Ground-state bootstrap of four planar rotors with nematic coupling

The angles φⱼ have period 2π, and nⱼ = −i ∂/∂φⱼ has no cut-off. H = 0.5n₁² + 0.5n₂² + n₃² + n₄² + V, with
  V = cos 2φ₁ + cos 2φ₂ + cos 2φ₃ + cos 2φ₄ − 6 cos(2φ₁ − 2φ₄) − 6 cos(2φ₂ − 2φ₄) − 6 cos(2φ₃ − 2φ₄).
Bound the ground energy E₀ on both sides.

Bounds are rounded outwards (lower ones down, upper ones up). Gaps and growth factors come from the printed numbers.

The ground state is invariant under φ₄ → φ₄ + π, φ₃ → φ₃ + π, φ₂ → φ₂ + π, φ₁ → φ₁ + π, (φ₁, φ₂, φ₃, φ₄) → (−φ₁, −φ₂, −φ₃, −φ₄) and (φ₁, φ₂) → (φ₂, φ₁). For an angle θ, write i[H, θ] = 2κm with [θ, m] = i, and V′ = i[m, V]. The stationarity of m sin tθ is the recursion 2κt⟨m cos tθ m⟩ = ⟨V′ sin tθ⟩ − ½κt³⟨cos tθ⟩. For instance, at t = 1:
  θ = 2φ₁: κ = 2, m = 0.5n₁, V′ = −sin 2φ₁ + 6 sin(2φ₁ − 2φ₄)
    ⟨m cos θ m⟩ = −0.125 − 0.25⟨cos 2φ₁⟩ + 0.75⟨cos 2φ₄⟩ + 0.125⟨cos 4φ₁⟩ − 0.75⟨cos(4φ₁ − 2φ₄)⟩
  θ = 2φ₁ − 2φ₄: κ = 6, m = (n₁ − 2n₄)/6, V′ = (−sin 2φ₁ + 2 sin 2φ₄ + 18 sin(2φ₁ − 2φ₄) + 12 sin(2φ₂ − 2φ₄) + 12 sin(2φ₃ − 2φ₄))/3
    ⟨m cos θ m⟩ = (18 − 2⟨cos 2φ₁⟩ − ⟨cos 2φ₄⟩ − 18⟨cos(2φ₁ − 2φ₄)⟩ + 12⟨cos(2φ₁ − 2φ₃)⟩ + 12⟨cos(2φ₁ − 2φ₂)⟩ + ⟨cos(4φ₁ − 2φ₄)⟩ + 2⟨cos(2φ₁ − 4φ₄)⟩ − 18⟨cos(4φ₁ − 4φ₄)⟩ − 12⟨cos(2φ₁ + 2φ₂ − 4φ₄)⟩ − 12⟨cos(2φ₁ + 2φ₃ − 4φ₄)⟩)/72
  θ = 2φ₃: κ = 4, m = 0.5n₃, V′ = −sin 2φ₃ + 6 sin(2φ₃ − 2φ₄)
    ⟨m cos θ m⟩ = (−1 − 4⟨cos 2φ₃⟩ + 6⟨cos 2φ₄⟩ + ⟨cos 4φ₃⟩ − 6⟨cos(4φ₃ − 2φ₄)⟩)/16

For a real periodic F, H is the local energy ε = (H exp F)/exp F plus a positive form in the operators ∂ⱼ − ∂ⱼF. Take
  F = −0.39 cos 2φ₁ − 0.39 cos 2φ₂ − 0.31 cos 2φ₃ − 0.29 cos 2φ₄ + 0.33 cos(2φ₁ − 2φ₄) + 0.33 cos(2φ₂ − 2φ₄) + 0.41 cos(2φ₃ − 2φ₄)
  ∂₁F = 0.78 sin 2φ₁ − 0.66 sin(2φ₁ − 2φ₄)
  ∂₂F = 0.78 sin 2φ₂ − 0.66 sin(2φ₂ − 2φ₄)
  ∂₃F = 0.62 sin 2φ₃ − 0.82 sin(2φ₃ − 2φ₄)
  ∂₄F = 0.58 sin 2φ₄ + 0.66 sin(2φ₁ − 2φ₄) + 0.66 sin(2φ₂ − 2φ₄) + 0.82 sin(2φ₃ − 2φ₄)
  ε = −1.9904 + 0.6028 cos 2φ₁ + 0.6028 cos 2φ₂ + 0.2356 cos 2φ₃ + 0.8632 cos 2φ₄ + 0.1521 cos 4φ₁ − 4.02 cos(2φ₁ − 2φ₄) − 0.5412 cos(2φ₁ − 2φ₃) − 0.4356 cos(2φ₁ − 2φ₂) + 0.1521 cos 4φ₂ − 4.02 cos(2φ₂ − 2φ₄) − 0.5412 cos(2φ₂ − 2φ₃) + 0.1922 cos 4φ₃ − 2.72 cos(2φ₃ − 2φ₄) + 0.1682 cos 4φ₄ − 0.2574 cos(4φ₁ − 2φ₄) − 0.3828 cos(2φ₁ − 4φ₄) − 0.2574 cos(4φ₂ − 2φ₄) − 0.3828 cos(2φ₂ − 4φ₄) − 0.5084 cos(4φ₃ − 2φ₄) − 0.4756 cos(2φ₃ − 4φ₄) + 0.3267 cos(4φ₁ − 4φ₄) + 0.4356 cos(2φ₁ + 2φ₂ − 4φ₄) + 0.5412 cos(2φ₁ + 2φ₃ − 4φ₄) + 0.3267 cos(4φ₂ − 4φ₄) + 0.5412 cos(2φ₂ + 2φ₃ − 4φ₄) + 0.6724 cos(4φ₃ − 4φ₄)
A sum of squares proves ε ≥ −12.6, so E₀ ≥ −12.6.

At level L, an operator O combines products of up to L of V's exponentials, and of up to L − 1 with one nⱼ. Every state has ⟨O†O⟩ ≥ 0, and the ground state is stationary and has ⟨O†[H, O]⟩ ≥ 0 too. The least and greatest ⟨H⟩ that they allow bound E₀, by exactly checked semidefinite duals. The gap is from the lower bound to the best trial energy, relative to the energy gained from V, −E₀ ≈ 9.30.

L | operators | lower, from ⟨O†O⟩ alone | lower | upper | gap | seconds
1 | 19 | −10.93 | −10.51 | none | 0.13 | 0.3
2 | 143 | −9.45 | −9.333 | −5.13 | 0.0041 | 87

Trial states give E₀ ≤ −8.32 (a product state) and E₀ ≤ −9.295 (all |nⱼ| ≤ 12). With constraints left out at level 2:

restriction | lower | distance from the best trial energy grows by
no new operator uses 2φ₁ − 2φ₄ or 2φ₂ − 2φ₄ | −9.44 | ×3.8
no new operator uses 2φ₃ | −9.364 | ×1.8
no new operator uses 2φ₃ − 2φ₄ | −9.394 | ×2.6

The constraints bound other means too. The last two columns are uncertified.

mean of | certified at level 2, with ⟨H⟩ ≤ the trial energy | an optimum of ⟨O†O⟩ ≥ 0 at level 1 | product state
cos(2φ₁ − 2φ₄) | [0.683, 0.699] | 0.70 | 0.65
cos(2φ₃ − 2φ₄) | [0.601, 0.643] | 0.65 | 0.57

The harmonic approximation min V + ½Σω, with min V ≈ −22 and ω ≈ 2.29, 5.29, 6.79, 13.59, gives −8.02, which is provably too high.